LiBe⁶⁺ at a bond length of 1.5: from a local energy fitted at a few configurations to a proof

An electron moves around two fixed nuclei on the z axis: A, of charge 4, at z = −0.75, and B, of charge 3, at z = 0.75. Its distances are a from A and b from B. E is the ground-state energy. In atomic units, without the constant Coulomb energy between A and B,
  H = −∇²/2 + V, with V = −4/a − 3/b.
A large variational calculation gives E ≈ −10.02255 (computed), and the continuum starts at 0. The task is to prove a lower bound without a basis set.

The configurations are |a − b| ≤ 1.5 ≤ a + b. Let c = (a² + b² − 2.25)/(2ab), the cosine of the angle between the directions to A and B. The lowest state is unique and has no nodes, so it is a function of a and b. With Δ = ∇²,
  |∇a|² = 1, |∇b|² = 1, ∇a·∇b = c, Δa = 2/a, Δb = 2/b.

The local energy of φ = exp(−S) is
  W = Hφ/φ = V + ΔS/2 − |∇S|²/2.
For any state ψ of this form, integration by parts gives ⟨ψ|H − W|ψ⟩ = ∫|∇ψ − ψ∇φ/φ|²/2 ≥ 0, so E ≥ inf W (Barta's inequality). Here S must be finite inside the region. It may have cusps, but no kink across a surface, which would add a delta function to W. It is easy to choose the coefficients that maximize the lowest W on a sample of configurations, but that proves nothing, since the optimum tends to push W down wherever it is not sampled. So minimize W numerically to find a counterexample, a simple configuration where W is lower, add it to the sample, and optimize again. The coefficients are rounded one at a time, optimizing the rest again. Rounding can lower W a little. The final bound is a round number just below inf W, and its gap to E comes from the printed numbers. Where W can diverge, the constraint is that its leading coefficient is not negative. Limits are for ε → 0⁺.

Take S = αa + βb + γ ln(2.5 − a + b) + δ/(a² + b²) + η(a − b)⁶, for which
  ∂S/∂a = α + 6η(a − b)⁵ − γ/(2.5 − a + b) − 2δa/(a² + b²)²,
  ∂S/∂b = β − 6η(a − b)⁵ + γ/(2.5 − a + b) − 2δb/(a² + b²)²,
  ΔS = 2α/a + 12η(a − b)⁵/a + 2β/b − 12η(a − b)⁵/b + 60η(a − b)⁴ − 60ηc(a − b)⁴ − 2γ/(a(2.5 − a + b)) + 2γ/(b(2.5 − a + b)) − 2γ/(2.5 − a + b)² + 2γc/(2.5 − a + b)² − 12δ/(a² + b²)² + 8δa²/(a² + b²)³ + 8δb²/(a² + b²)³ + 16δabc/(a² + b²)³.
The last three terms of S were picked by scanning about 45 simple ones, with constants sized from the variational wave function. That scan already optimized S over all configurations, and proved E ≥ −10.25 with
  S = 5.43a − 1.16b + 5.4 ln(2.5 − a + b) + 0.17/(a² + b²) + 0.0006(a − b)⁶.
Here the coefficients are found again from a sample, and the known optimum's gap to E sets how finely to round, and when to stop.

Begin with a sample of typical configurations, drawn at random from the variational wave function and moved to the nearest points of a coarse grid:
  a = 0.3, b = 1.6 (on the side of A): W ≈ −15.208 + 3.3333α + 0.625β − 0.75312γ − 0.19882δ − 10.353η − (0.70711α + 0.29463β − 0.10855γ − 0.19467δ − 9.189η)² − (0.6428β + 0.16916γ − 0.29291δ + 14.32η)²
  a = 0.4, b = 1.5 (on the side of A): W ≈ −12 + 2.5α + 0.6667β − 0.5761γ − 0.2986δ + 20.35η − (0.7071α + 0.09428β − 0.1702γ − 0.1461δ − 5.922η)² − (0.7008β + 0.1947γ − 0.362δ + 6.772η)²
  a = 0.2, b = 1.3 (between A and B, on the side of A): W ≈ −22.3 + 5α + 0.769β − 1.33γ − 1.07δ + 47η − (0.707α − 0.707β − 0.393γ + 0.52δ − 13.7η)²
  a = 0.5, b = 1.4 (on the side of A): W ≈ −10.1 + 2α + 0.714β − 0.467γ − 0.424δ + 15.7η − (0.707α − 0.0202β − 0.214γ − 0.133δ − 2.58η)² − (0.707β + 0.208γ − 0.405δ + 2.5η)²
  a = 0.34, b = 1.24 (on the side of A): W ≈ −14.18 + 2.941α + 0.8065β − 0.7756γ − 1.26δ + 26.05η − (0.7071α − 0.5005β − 0.3552γ + 0.2782δ − 4.278η)² − (0.4995β + 0.1469γ − 0.4533δ + 1.77η)²
  a = 0.2, b = 1.5 (on the side of A): W ≈ −22 + 5α + 0.6667β − 1.205γ − 0.3681δ − 16.57η − (0.7071α + 0.04714β − 0.1737γ − 0.0809δ − 14.7η)² − (0.7055β + 0.1857γ − 0.4036δ + 15.72η)²

Round 1. The best coefficients for the sample are about η = 0.12, δ = 0.17, γ = −41, β = 10.5 and α = −7.12, and the lowest W in it is then −6.87. That is above the computed E, so W must be lower somewhere else.
A counterexample is a = 1.5 + ε, b = ε (at B), where
  εW → β + γ − 729η/16 − 3.
With these coefficients that is −39, so W → −∞. Add it to the sample.

Round 2. The best coefficients for the sample are about η = 0.2, δ = 0.29, γ = 18.3, β = −6.176 and α = 9.875, and the lowest W in it is then −7.33. That is above the computed E, so W must be lower somewhere else.
A counterexample is a = ε, b = 1.5 + ε (at A), where
  εW → α − γ/4 − 729η/16 − 4.
With these coefficients that is −7.8, so W → −∞. Add it to the sample.

Round 3. The best coefficients for the sample are about η = 0.0051, δ = 0.58, γ = 3.7, β = −0.43 and α = 5.16, and the lowest W in it is then −10.06.
A counterexample is a = 1.45, b = 0.05 (between A and B, on the side of B), where
  W ≈ −62.759 + 0.68966α + 20β + 15.902γ − 0.51355δ − 392.64η − (0.70711α − 0.70711β − 1.2856γ − 0.44683δ + 45.636η)².
With these coefficients that is −11.95. Add it to the sample.

Round 4. The best coefficients for the sample are about η = 0.0056, δ = 0.68, γ = 3.8, β = −0.38 and α = 5.21, and the lowest W in it is then −10.07.
A counterexample is a = 0.5, b = 2 (on the axis, on the side of A), where
  W ≈ −9.5 + 2α + 0.5β − 0.375γ − 0.006513δ − 68.34η − (0.7071α + 0.7071β − 0.1957δ)².
With these coefficients that is −11.86. Add it to the sample.

Round 5. The best coefficients for the sample are about η = 0.0021, δ = 0.088, γ = 4.6, β = −1.053 and α = 5.246, and the lowest W in it is then −10.10.
A counterexample is a = 1.4, b = 0.1 (between A and B, on the side of B), where
  W ≈ −32.857 + 0.71429α + 10β + 6.3492γ − 0.66184δ − 35.497η − (0.70711α − 0.70711β − 1.1785γ − 0.47372δ + 31.505η)².
With these coefficients that is −11.45. Add it to the sample.

Round 6. The best coefficients for the sample are about η = 0.0024, δ = 0.087, γ = 5.3, β = −1.235 and α = 5.435, and the lowest W in it is then −10.12.
A counterexample is a = 0.02, b = 1.52 (on the axis, on the side of A), where
  W ≈ −201.97 + 50α + 0.65789β − 12.336γ − 0.35484δ − 2248.1η − (0.70711α + 0.70711β − 0.40786δ)².
With these coefficients that is −10.45. Add it to the sample.

Round 7. The best coefficients for the sample are about η = 0.0023, δ = 0.089, γ = 5.3, β = −1.233 and α = 5.438, and the lowest W in it is then −10.12.
A counterexample is a = 1.37, b = 0.13 (between A and B, on the side of B), where
  W ≈ −26 + 0.7299α + 7.692β + 4.266γ − 0.7674δ + 19.39η − (0.7071α − 0.7071β − 1.122γ − 0.489δ + 24.88η)².
With these coefficients that is −10.41. Add it to the sample.

Round 8. The best coefficients for the sample are about η = 0.0026, δ = 0.063, γ = 5.9, β = −1.395 and α = 5.602, and the lowest W in it is then −10.16.
A counterexample is a = 0.1, b = 1.6 (on the axis, on the side of A), where
  W ≈ −41.9 + 10α + 0.625β − 2.34γ − 0.227δ − 427η − (0.707α + 0.707β − 0.364δ)².
With these coefficients that is −10.39. Add it to the sample.

Round 9. The best coefficients for the sample are about η = 0.0021, δ = 0.098, γ = 5.8, β = −1.35 and α = 5.582, and the lowest W in it is then −10.17.
A counterexample is a = 1.5, b = 0.3 (on the side of B), where
  W ≈ −12.67 + 0.6667α + 3.333β + 1.519γ − 0.3372δ + 16.17η − (0.7071α + 0.07071β − 0.4895γ − 0.3952δ + 9.501η)² − (0.7036β + 0.5412γ − 0.07709δ − 10.5η)².
With these coefficients that is −10.29. Add it to the sample.

Round 10. The best coefficients for the sample are about η = 0.0007, δ = 0.17, γ = 5.34, β = −1.134 and α = 5.394, and the lowest W in it is then −10.20.
A counterexample is a = 0.2, b = 1.7 (on the axis, on the side of A), where
  W ≈ −21.765 + 5α + 0.58824β − 1.1029γ − 0.12483δ − 201.01η − (0.70711α + 0.70711β − 0.31299δ)².
With these coefficients that is −10.27. Add it to the sample.

Round 11. The best coefficients for the sample are about η = 0.0004, δ = 0.17, γ = 5.3, β = −1.12 and α = 5.39, and the lowest W in it is then −10.22.
A counterexample is a = 0.3, b = 1.8 (on the axis, on the side of A), where
  W ≈ −15 + 3.3333α + 0.55556β − 0.69444γ − 0.06337δ − 126.56η − (0.70711α + 0.70711β − 0.26782δ)².
With these coefficients that is −10.241. Add it to the sample.

Round 12. The best coefficients for the sample are about η = 0.0006, δ = 0.16, γ = 5.4, β = −1.16 and α = 5.413, and the lowest W in it is then −10.23.
A counterexample is a = 1.36, b = 0.14 (between A and B, on the side of B), where
  W ≈ −24.37 + 0.73529α + 7.1429β + 3.7852γ − 0.80566δ + 29.013η − (0.70711α − 0.70711β − 1.1049γ − 0.49381δ + 22.933η)².
With these coefficients that is −10.26. Add it to the sample.

Round 13. The best coefficients for the sample are about η = 0.0004, δ = 0.17, γ = 5.4, β = −1.15 and α = 5.42, and the lowest W in it is then −10.23.
No configuration is much lower now. With S = 5.42a − 1.15b + 5.4 ln(2.5 − a + b) + 0.17/(a² + b²) + 0.0004(a − b)⁶, the inequality W ≥ −10.25, with its denominators cleared, was verified rigorously for all configurations by Bernstein subdivision. That proves E ≥ −10.25, which leaves a gap of 0.23 to the computed E. This bound is the same as the one that the scan had already proved. Without rounding, the lowest W in the sample could reach −10.23 (computed). So no coefficients can give more than about that, and the rest of the gap needs more terms.